A moment hierarchy for spins 1/2 on a ring of 19 with second-neighbour bonds

All 19 sites have spin s = 1/2. H = Σ J Sᵢ·Sⱼ over 38 bonds:
J = 1 on the path 1–2–…–19, 1–3, 1–18, 1–19, 2–4, 2–19, 3–5, 4–6, 5–7, 6–8, 7–9, 8–10, 9–11, 10–12, 11–13, 12–14, 13–15, 14–16, 15–17, 16–18, 17–19
It has 524,288 states and 38 site symmetries. Enclose its ground-state energy E₀.

Bounds are rounded outwards (lower ones down, upper ones up), and μ is rounded up. Gaps and percentages come from the printed bounds.

Luttinger–Tisza. The matrix J has det(x − J) = (x − 4)(x⁹ + 2x⁸ − 13x⁷ − 37x⁶ + 13x⁵ + 119x⁴ + 107x³ + 12x² − 12x − 1)². Its lowest eigenvalue is about −2.1580 (2-fold), so J + μ ⪰ 0 for μ = 2.158. Then H + ½Σ μSᵢ² is a sum of squares, and E₀ ≥ −½Σ μ s(s+1) = −½(19×2.158×0.75) ≥ −15.3758. With s² instead, unentangled states have ⟨H⟩ ≥ −5.1253.

Or split H into solvable pieces and their symmetry images, and add up the minima. S(A) sums the spins on the sites A:
  0.25 S₁·S(3,18) ≥ −0.25×(1/2)×(1 + 1) = −0.25 [19 images]
  0.25 S(1,2,3)² ≥ 0.25×(1/2)×(3/2) = 0.1875 [19 images]
Pairs in several pieces get their full J: 2×0.5 = 1 on 1–2; 0.5 + 2×0.25 = 1 on 1–3 (and pairs equivalent by symmetry). Subtract the squares' s(s+1) terms, 14.25×0.75 = 10.6875. So E₀ ≥ −19×0.25 + 19×0.1875 − 10.6875 = −11.875. Luttinger–Tisza's optimum would make 0.25 S(1,2,3)² ≈ 0.01, below its minimum.

Singlets on 1–19, 2–4, 3–5, 6–8, 7–9, 10–12, 11–13, 14–16, 15–17 give E₀ ≤ −9×0.75 = −6.75.

Matrix-product states of spin 1/2 keeping 10, 30, 100 and 250 multiplets (4 s) certify E₀ ≤ −8.9388, −9.0715, −9.0813 and −9.0813. From below, minimize ⟨H⟩ over moments that obey ⟨O†O⟩ ≥ 0 for O in a growing span of operators, and two commutator conditions that any ground state meets. Quadratics are Sᵢ·Sⱼ, Sᵢ×Sⱼ and the symmetric traceless tensors SᵢᵃSⱼᵇ. Gaps are relative to the best trial energy, −9.0813:
  the identity and the 19 spins, which is Luttinger–Tisza with the best μ (9 moments, <0.1 s): E₀ ≥ −15.3755, gap 69%
  + quadratics on the 38 bonds (78 moments, <0.1 s): E₀ ≥ −10.1067, gap 11%
  + quadratics on 76 pairs within distance 2 (210 moments, 0.3 s): E₀ ≥ −9.8631, gap 8.6%
  + quadratics on all 171 pairs (369 moments, 1 s): E₀ ≥ −9.6175, gap 5.9%
  + ⟨[H, Sᵢ·Sⱼ×Sₖ]⟩ = 0 (369 moments, 0.6 s): E₀ ≥ −9.5957, gap 5.7%
  + ⟨[O†, [H, O]]⟩ ≥ 0 (369 moments, 3 s): E₀ ≥ −9.5626, gap 5.3%
  + Sᵢ(Sⱼ·Sₖ) and Sᵢ·Sⱼ×Sₖ on connected sites (1173 moments, 7 s): E₀ ≥ −9.3755, gap 3.2%
So −0.49345 ≤ E₀/19 ≤ −0.47796. Entanglement gains at least −5.1253 + 9.0813 = 3.956, and the enclosure's width, 0.2942, is 7.4% of that.

The quadratics gain 5.758 in reaching −9.6175. That bound falls to −9.7526 (2% of the gain lost) without Sᵢ·Sⱼ, falls to −9.8583 (4% of the gain lost) without Sᵢ×Sⱼ and falls to −9.6900 (1% of the gain lost) without the tensors.

Uncertified mean ⟨Sᵢ·Sⱼ⟩ in the last relaxation (trial state in brackets), for 152 of the 171 pairs:
  distance 1: −0.116 (−0.091) on 19 pairs like 1–2, −0.377 (−0.387) on 19 pairs like 1–3
  distance 2: 0.102 (0.086) on 19 pairs like 1–4, 0.119 (0.136) on 19 pairs like 1–5
  distance 3: −0.085 (−0.067) on 19 pairs like 1–6, −0.076 (−0.096) on 19 pairs like 1–7
  distance 4: 0.064 (0.059) on 19 pairs like 1–8
  distance 5: −0.048 (−0.057) on 19 pairs like 1–10
The pieces' gap of 31% arises as the trial state's unrounded correlations give 0.25 S₁·S(3,18) ≈ −0.19 against −0.25 and 0.25 S(1,2,3)² ≈ 0.28 against 0.1875.

With ⟨H⟩ at most the trial energy, quadratics and commutators certify that in any ground state ⟨Sᵢ·Sⱼ⟩, averaged over the 19 pairs like 1–2, is in [−0.233, −0.04], out of [−0.75, 0.25]. Likewise S(S+1) ≤ 3.4, so the total spin is 1/2.